Temple–Kato bounds from the top down for a well between two plateaus

(a) A particle on the line has H = −d²/dx² + V with V = 8 tanh⁴x + (1/4) tanh x (ħ²/2m = 1). E₀ < E₁ < … are its levels. Starting from a crude lower bound on E₂, enclose E₁ and then E₀.
(b) As in (a), with V = 8 tanh⁴x + 2 tanh x.

Bounds are rounded outwards (lower ones down, upper ones up), and energy variances are rounded up. Gaps and percentages come from the rounded numbers as printed.

(a) Put t = tanh x ∈ (−1, 1), so that t′ = 1 − t² and V = 8t⁴ + t/4, which tends to 31/4 on the left and 33/4 on the right.

Let E₂ mean the edge of the continuum if there is no third level. The Rosen–Morse potential V₀ = 12t² + 3t/10 has levels eₙ = 12 − (3 − n)² − (9/400)/(3 − n)² while 3 − n > √15/10, and a continuum from 117/10. Since
  V − V₀ + 23/5 = 8t⁴ − 12t² − t/20 + 23/5 = 8(t² − 3/4)² + (1/10 − t/20) ≥ 0
min–max gives E₂ ≥ 4391/400 − 23/5 = 2551/400 > 19/3.

Write η for a state's mean energy and σ² for its variance. For χ = tφ with φ = (sech x)^(3/2), (H − 5)χ = (8t⁵ − 35t³/4 + t²/4 + 3t/2)φ. Averaging over the normalized φ², (n + 3)⟨tⁿ⁺¹⟩ = n⟨tⁿ⁻¹⟩, so ⟨t²⟩ = 1/4, ⟨t³⟩ = 0, ⟨t⁴⟩ = 1/8, ⟨t⁵⟩ = 0, ⟨t⁶⟩ = 5/64, ⟨t⁷⟩ = 0, ⟨t⁸⟩ = 7/128 and ⟨t¹⁰⟩ = 21/512. Then
  ‖χ‖² = ⟨t²⟩ = 1/4
  (χ, (H − 5)χ) = ⟨8t⁶ − 35t⁴/4 + t³/4 + 3t²/2⟩ = 5/8 − 35/32 + 3/8 = −3/32
  ‖(H − 5)χ‖² = ⟨64t¹⁰ − 140t⁸ + 4t⁷ + 1609t⁶/16 − 35t⁵/8 − 419t⁴/16 + 3t³/4 + 9t²/4⟩ = 21/8 − 245/32 + 8045/1024 − 419/128 + 9/16 = 117/1024
so η₁ = 5 + (−3/32)/(1/4) = 37/8 and σ₁² = (117/1024)/(1/4) − (3/8)² = 81/256. As (H − E₁)(H − 19/3) ≥ 0, E₁ ≥ 37/8 − (81/256)/(19/3 − 37/8) = 5825/1312 > 4.439.

Now E₁ ≥ 13/3 serves in Temple's inequality for the lowest level. For ψ = φ = sech²x, (H − 2)ψ = (8t⁴ − 6t² + t/4)φ. Averaging over the normalized φ², (n + 4)⟨tⁿ⁺¹⟩ = n⟨tⁿ⁻¹⟩, so ⟨t⟩ = 0, ⟨t²⟩ = 1/5, ⟨t³⟩ = 0, ⟨t⁴⟩ = 3/35, ⟨t⁵⟩ = 0, ⟨t⁶⟩ = 1/21 and ⟨t⁸⟩ = 1/33. Then
  (ψ, (H − 2)ψ) = ⟨8t⁴ − 6t² + t/4⟩ = 24/35 − 6/5 = −18/35
  ‖(H − 2)ψ‖² = ⟨64t⁸ − 96t⁶ + 4t⁵ + 36t⁴ − 3t³ + t²/16⟩ = 64/33 − 32/7 + 108/35 + 1/80 = 1723/3696
so η = 2 − 18/35 = 52/35 and σ² = 1723/3696 − (18/35)² < 0.202. Thus E₀ ≥ 52/35 − 0.202/(13/3 − 52/35) > 1.414.

Since E₀ ≤ 52/35, also (H − 52/35)(H − E₁) ≥ 0, and χ gives Kato's E₁ ≤ 37/8 + (81/256)/(37/8 − 52/35) = 44309/9376 < 4.726.

So 1.414 ≤ E₀ ≤ 1.486, a gap of 4.8% of the zero-point energy (1.51). Numerically (uncertified) E₀ ≈ 1.4684. On the same scale the lower bound misses it by 3.6%, and the upper by 1.2%. The interval 4.439 ≤ E₁ ≤ 4.726, around the numerical 4.6004, is 9.2% of the numerical spacing.

(b) Put t = tanh x ∈ (−1, 1), so that t′ = 1 − t² and V = 8t⁴ + 2t, which tends to 6 on the left and 10 on the right.

The Rosen–Morse potential V₀ = 336t²/25 + 48t/25 has levels eₙ = 336/25 − (16/5 − n)² − (576/625)/(16/5 − n)² while 16/5 − n > 2√6/5, and a continuum from 288/25. Since
  V − V₀ + 23/4 = 8t⁴ − 336t²/25 + 2t/25 + 23/4 = 8(t² − 5/6)² + (t + 1)(14/75 − 8t/75) + 7/900 ≥ 0
min–max gives E₂ ≥ 284/25 − 23/4 = 561/100 > 28/5.

For χ = (1/4 + t)φ with φ = e^(−x/2) (sech x)^(3/2), (H − 4)χ = (8t⁵ + 2t⁴ − 35t³/4 − 23t²/16 + 19t/8 + 5/16)φ. Averaging over the normalized φ², (n + 3)⟨tⁿ⁺¹⟩ = n⟨tⁿ⁻¹⟩ − ⟨tⁿ⟩, so ⟨t⟩ = −1/3, ⟨t²⟩ = 1/3, ⟨t³⟩ = −1/5, ⟨t⁴⟩ = 1/5, ⟨t⁵⟩ = −1/7, ⟨t⁶⟩ = 1/7, ⟨t⁷⟩ = −1/9, ⟨t⁸⟩ = 1/9, ⟨t⁹⟩ = −1/11 and ⟨t¹⁰⟩ = 1/11. Then
  ‖χ‖² = ⟨t² + t/2 + 1/16⟩ = 1/3 − 1/6 + 1/16 = 11/48
  (χ, (H − 4)χ) = ⟨8t⁶ + 4t⁵ − 33t⁴/4 − 29t³/8 + 129t²/64 + 29t/32 + 5/64⟩ = 8/7 − 4/7 − 33/20 + 29/40 + 43/64 − 29/96 + 5/64 = 317/3360
  ‖(H − 4)χ‖² = ⟨64t¹⁰ + 32t⁹ − 136t⁸ − 58t⁷ + 1741t⁶/16 + 1269t⁵/32 − 9791t⁴/256 − 787t³/64 + 607t²/128 + 95t/64 + 25/256⟩ = 64/11 − 32/11 − 136/9 + 58/9 + 1741/112 − 1269/224 − 9791/1280 + 787/320 + 607/384 − 95/192 + 25/256 = 2137/18480
so η₁ = 4 + (317/3360)/(11/48) = 3397/770 and σ₁² = (2137/18480)/(11/48) − (317/770)² < 0.336. As (H − E₁)(H − 28/5) ≥ 0, E₁ ≥ 3397/770 − 0.336/(28/5 − 3397/770) > 4.128.

Now E₁ ≥ 33/8 serves in Temple's inequality for the lowest level. For ψ = φ = e^(−x/2) sech²x, (H − 7/4)ψ = (8t⁴ − 6t²)φ. Averaging over the normalized φ², (n + 4)⟨tⁿ⁺¹⟩ = n⟨tⁿ⁻¹⟩ − ⟨tⁿ⟩, so ⟨t²⟩ = 1/4, ⟨t⁴⟩ = 1/8, ⟨t⁶⟩ = 5/64 and ⟨t⁸⟩ = 7/128. Then
  (ψ, (H − 7/4)ψ) = ⟨8t⁴ − 6t²⟩ = 1 − 3/2 = −1/2
  ‖(H − 7/4)ψ‖² = ⟨64t⁸ − 96t⁶ + 36t⁴⟩ = 7/2 − 15/2 + 9/2 = 1/2
so η = 7/4 − 1/2 = 5/4 and σ² = 1/2 − (1/2)² = 1/4. Thus E₀ ≥ 5/4 − (1/4)/(33/8 − 5/4) = 107/92 > 1.163.

Since E₀ ≤ 5/4, also (H − 5/4)(H − E₁) ≥ 0, and χ gives Kato's E₁ ≤ 3397/770 + 0.336/(3397/770 − 5/4) < 4.518.

So 1.163 ≤ E₀ ≤ 1.250, a gap of 4.8% of the zero-point energy (1.82). Numerically (uncertified) E₀ ≈ 1.2235. On the same scale the lower bound misses it by 3.3%, and the upper by 1.5%. The interval 4.128 ≤ E₁ ≤ 4.518, around the numerical 4.3904, is 12% of the numerical spacing.